Pairing of 8 active neutrons in orbits of a spherical Nilsson potential: quasi-spin bounds

Above a frozen core, the model keeps six levels (0p3/2, 0p1/2, 0d5/2, 1s1/2, 0d3/2, 0f7/2) at ε = 0, 1.5, 7.4, 9.3, 9.8, 14.6 MeV, with room for Ω = 2, 1, 3, 1, 2, 4 time-reversed pairs. All 8 neutrons are paired (seniority 0). With p_j pairs in level j, and S₊ = Σ S_j₊ creating a pair in any state,
H = 3 p₂ + 14.8 p₃ + 18.6 p₄ + 19.6 p₅ + 29.2 p₆ − G S₊S₋, G = 2 MeV.
Bound the lowest energy E in this sector.

Bounds are rounded outwards (lower ones down, upper ones up), and the terms that go into them to the safe side. Gaps come from the printed numbers, unless stated otherwise.

The levels are quasi-spins 1, 1/2, 3/2, 1/2, 1, 2, with S_j₊S_j₋ = p_j(Ω_j − p_j + 1). The Fermi sea p = (2, 1, 1, 0, 0, 0) gives E ≤ 17.8 − 2·(2·1 + 1·1 + 1·3) = 5.8. The total quasi-spin is ≤ 13/2, so its Casimir gives S₊S₋ ≤ 4·10 = 40 and E ≥ 17.8 − 2·40 = −62.2. The state φ that attains 40 fills each level to 4/13, and has energy (4/13)·222 − 80 ≤ −11.6.

Schur complement. The state φ draws 4 of 13 places without replacement, so its energy variance is (4·9/12)·[5190.96/13 − (222/13)²] ≤ 323.05. Orthogonal to φ the quasi-spin is ≤ 11/2, so S₊S₋ ≤ 3·9 and H ≥ 17.8 − 2·27 = −36.2. With φ's energy rounded down, the lower root of (−11.7 − E)(−36.2 − E) = 323.05 gives E ≥ −45.8.

Pair vibrations (RPA). Close the lowest two levels, with three pairs and energy 3. Let b = S_j₋/√Ω_j above and S_j₊/√Ω_j below. Then b†b is at most the number of excitations and [b, b†] ≤ 1, so Bogoliubov's sum of squares for true bosons, if stable, still bounds H from below. Give the bosons the coupling 0.69, and bound the other 1.31 of G by the Casimir. The modes solve
2/z + 1/(z − 3) + 3/(14.8 − z) + 1/(18.6 − z) + 2/(19.6 − z) + 4/(29.2 − z) = 1/0.69.
At z = 9.57 the left side is at most 0.2090 + 0.1523 + 0.5737 + 0.1108 + 0.1995 + 0.2038 < 1/0.69, so this chemical potential is stable, and the roots below that are ≤ 1.33 and 5.66. Their shifts from the closed levels give the zero-point energy, and the extra pair counts at the chemical potential, so E ≥ 3 + 9.57 − (1.33 − 0) − (5.66 − 3) − 1.31·40 ≥ −43.9.

Two-level pieces. Write H as a sum of five pieces, each with one step of the spectrum and a share of G, so that E is at least the sum of their minima. With q pairs above level k, a piece is tridiagonal in q, for two quasi-spins that Perron–Frobenius makes maximal.
k | piece | quasi-spins | q | lowest ≥
1 | 3 q − 0.2 S₊S₋ | 1, 11/2 | 2 to 4 | 0.57
2 | 11.8 q − 0.94 S₊S₋ | 3/2, 5 | 1 to 4 | −8.40
3 | 3.8 q − 0.32 S₊S₋ | 3, 7/2 | 0 to 4 | −7.18
4 | 1 q − 0.08 S₊S₋ | 7/2, 3 | 0 to 4 | −2.01
5 | 9.6 q − 0.46 S₊S₋ | 9/2, 2 | 0 to 4 | −13.09
Piece 1 has diagonal (1.6, 3.2, 5.6) and off-diagonal −0.2·(√54, 8). Shifted by −0.57, its pivots are 1.03, 0.533, 0.23 > 0.
Piece 2 has diagonal (−0.42, 2.92, 10.02, 20.88) and off-diagonal −0.94·(√54, √96, √84). Shifted by 8.40, its pivots are 7.98, 5.34, 2.54, 0.027 > 0.
Piece 3 has diagonal (−3.84, −2.28, 0.56, 4.68, 10.08) and off-diagonal −0.32·(√84, 12, √150, √96). Shifted by 7.18, its pivots are 3.34, 2.32, 1.40, 0.864, 5.9 > 0.
Summing all five, E ≥ −30.2.

Barta. No off-diagonal element of H is positive, so E is at least the least local energy Hψ/ψ of any ψ > 0. With the amplitude Π x_j^p_j on each placement of the 4 pairs, Hψ/ψ = Σ 2ε_j p_j − G[4 + (Σ p_j/x_j)(Σ (Ω_j − p_j) x_j)]. For x = 1, 0.981, 0.531, 0.459, 0.452, 0.348, the five lowest of the 72 fillings p and the highest are
(0, 0, 0, 0, 0, 4): 116.8 − 2·(4 + 11.4943·5.937) ≥ −27.69
(0, 0, 1, 1, 2, 0): 72.6 − 2·(4 + 8.4867·5.435) ≥ −27.66
(0, 0, 0, 1, 0, 3): 106.2 − 2·(4 + 10.7994·5.826) ≥ −27.64
(2, 1, 1, 0, 0, 0): 17.8 − 2·(4 + 4.903·3.817) ≥ −27.63
(0, 0, 3, 1, 0, 0): 63 − 2·(4 + 7.8284·5.277) ≥ −27.63
(1, 1, 0, 0, 0, 2): 61.4 − 2·(4 + 7.7665·4.652) ≥ −18.86
So E ≥ −27.69.

The projected BCS state (S₁₊ + 0.88 S₂₊ + 0.52 S₃₊ + 0.44 S₄₊ + 0.43 S₅₊ + 0.31 S₆₊)⁴|0⟩/4! has a squared norm of about 6.73, the t⁴ coefficient of (1 + t)² (1 + 0.7744 t) (1 + 0.2704 t)³ (1 + 0.1936 t) (1 + 0.1849 t)² (1 + 0.0961 t)⁴. It has ⟨p⟩ ≈ 1.31, 0.587, 0.915, 0.234, 0.450, 0.506 and, from unrounded values, Σ 2ε_j⟨p_j⟩ ≤ 43.2426 and ⟨S₊S₋⟩ ≥ 33.82078, so E ≤ 43.2426 − 2·33.82078 ≤ −24.398. Barta's least and greatest local energies Hψ/ψ for a converged ψ > 0 (72 components, 30 ms) give −24.435 ≤ E ≤ −24.434, with ⟨p⟩ ≈ 1.31, 0.591, 0.910, 0.237, 0.444, 0.505. That upper bound is a gain of 30.234 MeV on the sea, of which this projected state misses 0.12%.

The column G = 2 gives the gap from each lower bound above to −24.434, as a share of that gain. The other two use their own gains, and retuned, unrounded bounds.
method | G = 0.5 | G = 2 | G = 8 | time
Casimir | 1006% | 125% | 21% | <1 ms
Schur | 1000% | 71% | 1.0% | <1 ms
bosons | 26% | 64% | 13% | 0.2 s
two-level pieces | 205% | 19% | 0.76% | 0.1 s
Barta | 106% | 11% | 0.41% | 30 ms